Frustrating spins 3/2 on a tetrahedron with a dangling site

All 5 sites have spin s = 3/2. H = Σ J Sᵢ·Sⱼ over 7 bonds:
J = 3 on 4–5
J = 1 on 1–3, 2–3, 3–4
J = x on 1–2, 1–4, 2–4
As x rises from 0, bound the first point x* at which the ground state's total spin changes.

Bounds are rounded outwards (lower ones down, upper ones up), and the intercepts and slopes of the states' lines are rounded up. Percentages come from the printed bounds.

Write H = A + xB. For x ≤ 0, Lieb–Mattis applies to the sublattices {1,2,4} and {3,5}, of spins 3×3/2 = 9/2 and 2×3/2 = 3, so S = 3/2. Let E be the lowest energy with S = 3/2, and F that of the other 7 sectors. Certified diagonalization (<0.1 s) gives, at x = 0:
S | multiplets | energy ≥ | slope ⟨B⟩ ≤
1/2 | 20 | −16.799 | 1.354
3/2 | 34 | −18.260 | 5.195
5/2 | 36 | −16.494 | 4.607
7/2 | 30 | −13.583 | 4.127
9/2 | 20 | −9.505 | 3.666
The 3 sectors left out have energy ≥ −4.023.

Split B into solvable pieces, with S(…) summing spins:
  0.5 S(1,2,4)² ≥ 0.5×(1/2)×(3/2) = 0.375
Subtract the squares' s(s+1) terms, 1.5×3.75 = 5.625. So B ≥ 0.375 − 5.625 = −5.25. By Weyl, F ≥ −16.799 − 5.25x while E's state at x = 0 gives E ≤ −18.259 + 5.195x, so x* ≥ 1.46/10.445 ≥ 0.139.

E and F are concave, so they lie above their chords and below their states' lines ⟨A⟩ + x⟨B⟩. The spin holds while one of E's lines is under F's chords, and has changed once one of F's lines is under E's chords. A coarse scan first finds the spin changed at x = 0.5, so start there.
x = 0.5: E ≥ −16.335 with line −17.287 + 1.905x, and F ≥ −16.366 (S = 1/2) with line −16.449 + 0.169x.
  −17.287 + 1.905x minus F's chord is −0.488 at 0 and 0.0315 at 0.5, so x* ≥ 0.5×0.488/0.5195 ≥ 0.469.
  −16.449 + 0.169x minus E's chord is 1.811 at 0 and −0.0295 at 0.5, so x* ≤ 0.5×1.811/1.8405 ≤ 0.492.
x = 0.48: E ≥ −16.3749 with line −17.3793 + 2.0928x, and F ≥ −16.37 (S = 1/2) with line −16.4862 + 0.2424x.
  [0, 0.48] is safe: at worst, at 0.48, −16.374 < −16.370.
  −17.3793 + 2.0928x minus F's chord is −0.004756 at 0.48 and 0.0331 at 0.5, so x* ≥ 0.48 + 0.02×0.004756/0.037856 ≥ 0.4825.
  −16.4862 + 0.2424x minus E's chord is 0.005052 at 0.48 and −0.03 at 0.5, so x* ≤ 0.48 + 0.02×0.005052/0.035052 ≤ 0.4829.

So 0.4825 ≤ x* ≤ 0.4829. The width is 0.083% of the lower end, and Weyl's bound reached 29% of that end. To first order in x, S = 1/2 would cross at (−16.799 + 18.26)/(5.195 − 1.354) ≈ 0.380. Classical spins start to cant near 0.333. Further diagonalization finds a ground state with S = 1/2 at x = 0.484, 0.5, 1 and 1.5; S = 3/2 at x = 2 and 3; S = 5/2 at x = 5 and 10.